H₇⁶⁺ as a centred octahedron: a two-sided bound from Temple's inequality, with the next level bounded by Sturmians

An electron moves around these fixed nuclei, with positions (x, y, z) in bohr:
  1: charge 1 at (0, 0, 0)
  2: charge 1 at (2, 0, 0)
  3: charge 1 at (0, 2, 0)
  4: charge 1 at (−2, 0, 0)
  5: charge 1 at (0, −2, 0)
  6: charge 1 at (0, 0, 2)
  7: charge 1 at (0, 0, −2)
E is the ground-state energy. In atomic units, without the constant repulsion between the nuclei, H = −∇²/2 + V, where V is the sum over the nuclei of −(charge)/(distance from the nucleus). Write Δ for ∇².
A variational calculation with many Gaussians gives E ≈ −3.4513 (computed). It guides the search, but the proof does not rely on it. The task is to bound E from both sides, without a basis set. Proved bounds are rounded outwards at each step, and the window comes from the printed bounds.

Let E₁ be the next level among states that are even in x, y and z, as the lowest one is. On these states (H − E)(H − E₁) ≥ 0, as no level lies between. For a trial state with mean ⟨H⟩ < E₁ and variance σ² = ⟨H²⟩ − ⟨H⟩², that gives
  ⟨H⟩ − σ²/(E₁ − ⟨H⟩) ≤ E ≤ ⟨H⟩ (Temple's inequality).
E₁ may be replaced by a proved lower bound that is still above ⟨H⟩, but not by a variational estimate, which is too high. So first bound E₁ from below.

Let T = (k² − ∇²)/2. By the Birman–Schwinger principle, H has as many levels below −k²/2 as −kT⁻¹V has eigenvalues above k. For one nucleus of charge Z, that operator's eigenvalues are Z/n, and its eigenfunctions are the Sturmians of shell n, which are hydrogen-like orbitals that all have the exponent k. Keep the shells n ≤ N on each nucleus, and raise its other eigenvalues to Z/(N + 1). In the inner product ⟨f|T|g⟩, that gives
  −kT⁻¹V ≤ C + F,
where the number C is the sum of Z/(N + 1) over the nuclei, and F is the sum of Z(1/n − 1/(N + 1)) times the projection on each shell that is kept. F has finite rank, so its eigenvalues are those of a small matrix of the Sturmians' overlaps. These are polynomials times exponentials, such as (1 + kR) exp(−kR) for two 1s Sturmians a distance R apart. If C plus F's second largest eigenvalue on these states is at most k, then E₁ ≥ −k²/2. Each step tries one more shell on each group of nuclei, up to N = 3, and keeps the best if it gains enough. Here are the smallest such k, rounded up, as shells are added, where N is listed for the groups of nuclei {1} and {2, 3, 4, 5, 6, 7}:
  N | size of the matrix | C | k | F's two largest eigenvalues | −k²/2, rounded down
  1, 1 | 4 | 3.500 | 4 | 0.504, 0.500 | −8.00
  2, 1 | 5 | 3.333 | 3.84 | 0.667, 0.501 | −7.38
  1, 2 | 10 | 2.500 | 3.17 | 0.673, 0.665 | −5.03 (kept)
  2, 2 | 11 | 2.333 | 3 | 0.710, 0.664 | −4.50
  1, 3 | 22 | 2.000 | 2.75 | 0.802, 0.747 | −3.79 (kept)
  2, 3 | 23 | 1.833 | 2.58 | 0.943, 0.746 | −3.33 (kept)
  3, 3 | 26 | 1.750 | 2.52 | 1.046, 0.761 | −3.18 (kept)
At k = 2.52, the condition was verified in interval arithmetic, which proves E₁ ≥ −3.18.

Terms that are alike share a coefficient, and are written as sums:
  Σ is over all the nuclei
  Σ_A is over nucleus 1
  Σ_B is over nuclei 2, 3, 4, 5, 6 and 7
  Σ_K is over the pairs (1, 2), (1, 3), (1, 4), (1, 5), (1, 6) and (1, 7), 2.0 apart
  Σ_L is over the pairs (2, 3), (2, 5), (2, 6), (2, 7), (3, 4), (3, 6), (3, 7), (4, 5), (4, 6), (4, 7), (5, 6) and (5, 7), 2.8 apart
  Σ_T is over the triples (1, 2, 3), (1, 2, 5), (1, 2, 6), (1, 2, 7), (1, 3, 4), (1, 3, 6), (1, 3, 7), (1, 4, 5), (1, 4, 6), (1, 4, 7), (1, 5, 6) and (1, 5, 7)
  Σ_U is over the triples (2, 3, 6), (2, 3, 7), (2, 5, 6), (2, 5, 7), (3, 4, 6), (3, 4, 7), (4, 5, 6) and (4, 5, 7)
Inside a sum, a, b and d are the electron's distances from the first, second and third nucleus. So |∇a| = 1 and Δa = 2/a, and c = ∇a·∇b is the cosine of the angle between the directions to the two nuclei. Also r² = x² + y² + z².

Now take ψ = P, with P a combination of Slater-like functions, so that Hψ = VP − ΔP/2. The variance is the mean square of Hψ/ψ − ⟨H⟩, the deviation of the local energy. The tables of regions show where that is large, but do not steer the search. Each round scans a fixed list of functions, with exponents and constants sized from the variational calculation, skipping any that are nearly combinations of those in use. Of the candidates that do not raise ⟨H⟩ too far, it keeps the one that gives the least σ². The others shown are sampled afterwards, favouring a low σ² or ⟨H⟩ but leaving out near-ties with the one kept. These rounds are only computed, and the last state is then treated rigorously.

Using the computed E, draw an exponent at random near 0.9√(−2E), and round it. Start with equal orbitals on all the nuclei, P = Σ(exp(−2.5a)).
Then ⟨H⟩ ≈ −2.25 and σ² ≈ 12. As ⟨H⟩ is above −3.18, this gives no lower bound yet.

Round 1. The variance comes from these regions:
  region | probability | share of σ² | mean deviation there
  within 0.5 of nucleus 1 | 6% | 10% | 1.2
  within 0.5 of nucleus 2, 3, 4, 5, 6 or 7 | 33% | 75% | 3
  elsewhere | 61% | 15% | −1.6
Some of the candidates have these Laplacians:
  f = Σ_K((b² − a²) exp(−6b)), Δf = Σ_K((12a²/b − 36b − 36a² + 24ac + 36b²) exp(−6b)).
  f = Σ_K(exp(−1.25a − 1.25b)), Δf = Σ_K((−2.5/a − 2.5/b + 3.125(1 + c)) exp(−1.25a − 1.25b)).
  f = Σ_K((a + b) exp(−1.25a − 1.25b)), Δf = Σ_K((2/a − 2.5(a + b)/a + 2/b − 2.5(a + b)/b − 5(1 + c) + 3.125(1 + c)(a + b)) exp(−1.25a − 1.25b)).
  f = Σ_B(a² exp(−4a)), Δf = Σ_B((6 − 24a + 16a²) exp(−4a)).
  f = Σ_A(a² exp(−2.5a)), Δf = Σ_A((6 − 15a + 6.25a²) exp(−2.5a)).
  f = Σ_L(ab exp(−3a − 3b)), Δf = Σ_L((2a/b + 2b/a − 6a(2 + c) − 6b(2 + c) + 2c + 18ab(1 + c)) exp(−3a − 3b)).
With the coefficients that minimize σ² for each of the 83 candidates, the results include:
  function | its coefficient | ⟨H⟩ | σ²
  Σ_K((b² − a²) exp(−6b)) | 0.095 | −2.5378 | 4.80
  Σ_K(exp(−1.25a − 1.25b)) | −55 | −3.4222 | 0.130
  Σ_K((a + b) exp(−1.25a − 1.25b)) | 13 | −3.4483 | 0.0128
  Σ_B(a² exp(−4a)) | 8.7 | −2.7196 | 2.21
  Σ_A(a² exp(−2.5a)) | 15 | −3.2899 | 1.01
  Σ_L(ab exp(−3a − 3b)) | 870 | −3.1328 | 1.12
Keep Σ_K((a + b) exp(−1.25a − 1.25b)). Rounded, P = Σ(exp(−2.5a)) + 13 Σ_K((a + b) exp(−1.25a − 1.25b)).
Then ⟨H⟩ ≈ −3.448 and σ² ≈ 0.013. Temple's correction is about 0.013/0.27 ≈ 0.048.

Round 2. The variance comes from these regions:
  region | probability | share of σ² | mean deviation there
  within 0.5 of nucleus 1 | 9% | 72% | −0.20
  within 0.5 of nucleus 2, 3, 4, 5, 6 or 7 | 4% | 16% | 0.12
  elsewhere | 87% | 12% | 0.015
Some of the candidates have these Laplacians:
  f = Σ_K(exp(−1.25a − 1.25b)/(a + b)), Δf = Σ_K((−2.5/(a(a + b)) − 2.5/(b(a + b)) + 3.125(1 + c)/(a + b) − 2/(a(a + b)²) − 2/(b(a + b)²) + 5(1 + c)/(a + b)² + 4(1 + c)/(a + b)³) exp(−1.25a − 1.25b)).
  f = Σ_L(b exp(−2.5a) + a exp(−2.5b)), Δf = Σ_L((2/b − 5b/a + 6.25b − 5c) exp(−2.5a) + (2/a − 5a/b + 6.25a − 5c) exp(−2.5b)).
  f = Σ_K(ab exp(−1.25a − 1.25b)), Δf = Σ_K((2a/b + 2b/a − 2.5a(2 + c) − 2.5b(2 + c) + 2c + 3.125ab(1 + c)) exp(−1.25a − 1.25b)).
  f = Σ_L(exp(−2a − 2b)), Δf = Σ_L((−4/a − 4/b + 8 + 8c) exp(−2a − 2b)).
  f = Σ_K(exp(−2a − 0.5b)), Δf = Σ_K((−4/a − 1/b + 4.25 + 2c) exp(−2a − 0.5b)).
With the coefficients that minimize σ² for each of the 82 candidates, the results include:
  function | its coefficient | ⟨H⟩ | σ²
  Σ_K(exp(−1.25a − 1.25b)/(a + b)) | 16 | −3.45053 | 0.00305
  Σ_L(b exp(−2.5a) + a exp(−2.5b)) | −0.058 | −3.45051 | 0.00170
  Σ_K(ab exp(−1.25a − 1.25b)) | −5.5 | −3.45089 | 0.00184
  Σ_L(exp(−2a − 2b)) | −20 | −3.44912 | 0.0108
  Σ_K(exp(−2a − 0.5b)) | 1.2 | −3.45082 | 0.00142
Keep Σ_K(exp(−2a − 0.5b)). Rounded, P = Σ(exp(−2.5a)) + 16 Σ_K((a + b) exp(−1.25a − 1.25b)) + 1.2 Σ_K(exp(−2a − 0.5b)).
Then ⟨H⟩ ≈ −3.4509 and σ² ≈ 0.0014. Temple's correction is about 0.0014/0.27 ≈ 0.0052.

Round 3. The variance comes from these regions:
  region | probability | share of σ² | mean deviation there
  within 0.5 of nucleus 1 | 10% | 3% | −0.003
  within 0.5 of nucleus 2, 3, 4, 5, 6 or 7 | 4% | 32% | −0.01
  elsewhere | 86% | 65% | 0.001
Some of the candidates have these Laplacians:
  f = Σ_K(exp(−2.5b)/(3 + a)), Δf = Σ_K((−5/(b(3 + a)) + 6.25/(3 + a) − 2/(a(3 + a)²) + 5c/(3 + a)² + 2/(3 + a)³) exp(−2.5b)).
  f = Σ_K(exp(−1.25a − 2.5b)), Δf = Σ_K((−2.5/a − 5/b + 1.5625(5 + 4c)) exp(−1.25a − 2.5b)).
  f = Σ_B(a² exp(−6a)), Δf = Σ_B((6 − 36a + 36a²) exp(−6a)).
With the coefficients that minimize σ² for each of the 81 candidates, the results include:
  function | its coefficient | ⟨H⟩ | σ²
  Σ_K(exp(−2.5b)/(3 + a)) | −9.3 | −3.45121 | 4.80×10⁻⁴
  Σ_T(exp(−0.84a − 0.84b − 0.84d)) | 8.1 | −3.45123 | 4.36×10⁻⁴
  Σ_K(exp(−1.25a − 2.5b)) | 7.4 | −3.45109 | 4.88×10⁻⁴
  Σ_B(a² exp(−6a)) | −0.73 | −3.45087 | 0.00138
Keep Σ_T(exp(−0.84a − 0.84b − 0.84d)). Rounded, P = Σ(exp(−2.5a)) + 13.7 Σ_K((a + b) exp(−1.25a − 1.25b)) + 1.2 Σ_K(exp(−2a − 0.5b)) + 8 Σ_T(exp(−0.84a − 0.84b − 0.84d)).
Then ⟨H⟩ ≈ −3.4512 and σ² ≈ 4.4×10⁻⁴. Temple's correction is about 4.4×10⁻⁴/0.27 ≈ 0.0016.

Round 4. The variance comes from these regions:
  region | probability | share of σ² | mean deviation there
  within 0.5 of nucleus 1 | 10% | 14% | −0.016
  within 0.5 of nucleus 2, 3, 4, 5, 6 or 7 | 4% | 22% | −0.02
  in between | 86% | 63% | 0.003
  over 2 from every nucleus | under 0.5% | 1% | −0.039
Some of the candidates have these Laplacians:
  f = Σ_L(exp(−1.25a − 1.25b)/(a + b)), Δf = Σ_L((−2.5/(a(a + b)) − 2.5/(b(a + b)) + 3.125(1 + c)/(a + b) − 2/(a(a + b)²) − 2/(b(a + b)²) + 5(1 + c)/(a + b)² + 4(1 + c)/(a + b)³) exp(−1.25a − 1.25b)).
  f = Σ_K((b² − a²) exp(−4b)), Δf = Σ_K((8a²/b − 24b − 16a² + 16ac + 16b²) exp(−4b)).
  f = exp(−2.5√(1 + r²)), Δf = (6.25r²/(1 + r²) + 2.5r²/((1 + r²)√(1 + r²)) − 7.5/√(1 + r²)) exp(−2.5√(1 + r²)).
  f = Σ_L(ab exp(−2a − 2b)), Δf = Σ_L((2a/b + 2b/a − 8a − 8b + 2c + 8ab − 4ac − 4bc + 8abc) exp(−2a − 2b)).
  f = Σ_L((a − b)² exp(−1.25a − 1.25b)), Δf = Σ_L((4(a − b)/a − 2.5(a − b)²/a − 4(a − b)/b − 2.5(a − b)²/b + 4(1 − c) + 3.125(1 + c)(a − b)²) exp(−1.25a − 1.25b)).
  f = Σ_A(exp(−6a)), Δf = Σ_A((36 − 12/a) exp(−6a)).
With the coefficients that minimize σ² for each of the 80 candidates, the results include:
  function | its coefficient | ⟨H⟩ | σ²
  Σ_L(ab exp(−3a − 3b)) | −100 | −3.451282 | 2.86×10⁻⁴
  Σ_L(exp(−1.25a − 1.25b)/(a + b)) | −2.5 | −3.451260 | 3.86×10⁻⁴
  Σ_K((b² − a²) exp(−4b)) | 0.0059 | −3.451220 | 4.31×10⁻⁴
  exp(−2.5√(1 + r²)) | 4.2 | −3.451264 | 2.79×10⁻⁴
  Σ_L(ab exp(−2a − 2b)) | −9.3 | −3.451281 | 2.29×10⁻⁴
  Σ_L((a − b)² exp(−1.25a − 1.25b)) | no gain (meaning under about 1%)
  Σ_A(exp(−6a)) | −0.14 | −3.451259 | 3.47×10⁻⁴
Keep Σ_L(ab exp(−2a − 2b)). Rounded, P = Σ(exp(−2.5a)) + 17 Σ_K((a + b) exp(−1.25a − 1.25b)) + 1.4 Σ_K(exp(−2a − 0.5b)) + 8 Σ_T(exp(−0.84a − 0.84b − 0.84d)) − 9 Σ_L(ab exp(−2a − 2b)).
Then ⟨H⟩ ≈ −3.45128 and σ² ≈ 2.3×10⁻⁴. Temple's correction is about 2.3×10⁻⁴/0.27 ≈ 8.5×10⁻⁴.

Round 5. The variance comes from these regions:
  region | probability | share of σ² | mean deviation there
  within 0.5 of nucleus 1 | 10% | 1% | −0.005
  within 0.5 of nucleus 2, 3, 4, 5, 6 or 7 | 4% | 43% | −0.03
  in between | 86% | 55% | 0.002
  over 2 from every nucleus | under 0.5% | 1% | −0.009
Some of the candidates have these Laplacians:
  f = Σ_K(a² exp(−2.5b)), Δf = Σ_K((6 − 5a²/b + 6.25a² − 10ac) exp(−2.5b)).
  f = Σ_B(exp(−2.5a)/(3 + a)), Δf = Σ_B((−5/(a(3 + a)) + 6.25/(3 + a) − 2/(a(3 + a)²) + 5/(3 + a)² + 2/(3 + a)³) exp(−2.5a)).
  f = Σ_K(exp(−2.5a)/(1 + b)), Δf = Σ_K((−5/(a(1 + b)) + 6.25/(1 + b) − 2/(b(1 + b)²) + 5c/(1 + b)² + 2/(1 + b)³) exp(−2.5a)).
  f = Σ_L((a² − b²) exp(−6a) + (b² − a²) exp(−6b)), Δf = Σ_L((−36a + 12b²/a + 36a² − 36b² + 24bc) exp(−6a) + (12a²/b − 36b − 36a² + 24ac + 36b²) exp(−6b)).
With the coefficients that minimize σ² for each of the 77 candidates, the results include:
  function | its coefficient | ⟨H⟩ | σ²
  Σ_U((a + b + d) exp(−0.84a − 0.84b − 0.84d)) | 0.44 | −3.451289 | 2.14×10⁻⁴
  Σ_K(a² exp(−2.5b)) | −0.026 | −3.451287 | 2.08×10⁻⁴
  Σ_B(exp(−2.5a)/(3 + a)) | −0.95 | −3.451277 | 2.03×10⁻⁴
  Σ_K(exp(−2.5a)/(1 + b)) | no gain
  Σ_L((a² − b²) exp(−6a) + (b² − a²) exp(−6b)) | 0.0019 | −3.451276 | 1.65×10⁻⁴
  Σ_K((b² − a²) exp(−6b)) | 0.015 | −3.451277 | 1.60×10⁻⁴
Keep Σ_K((b² − a²) exp(−6b)). Rounded, P = Σ(exp(−2.5a)) + 15.7 Σ_K((a + b) exp(−1.25a − 1.25b)) + 1.26 Σ_K(exp(−2a − 0.5b)) + 7.7 Σ_T(exp(−0.84a − 0.84b − 0.84d)) − 10 Σ_L(ab exp(−2a − 2b)) + 0.015 Σ_K((b² − a²) exp(−6b)).
Then ⟨H⟩ ≈ −3.45128 and σ² ≈ 1.6×10⁻⁴. Temple's correction is about 1.6×10⁻⁴/0.27 ≈ 5.9×10⁻⁴.
One more round still finds a gain, but only five rounds were planned, so stop here.

For the last state kept, integration with interval arithmetic on boxes, with separate bounds at the nuclei and far away, gives −3.451328 ≤ ⟨H⟩ ≤ −3.451230 and σ² ≤ 1.64×10⁻⁴. Temple's correction is at most 1.64×10⁻⁴/0.271 ≤ 6.06×10⁻⁴, which proves −3.451934 ≤ E ≤ −3.451230, a window of 7.0×10⁻⁴.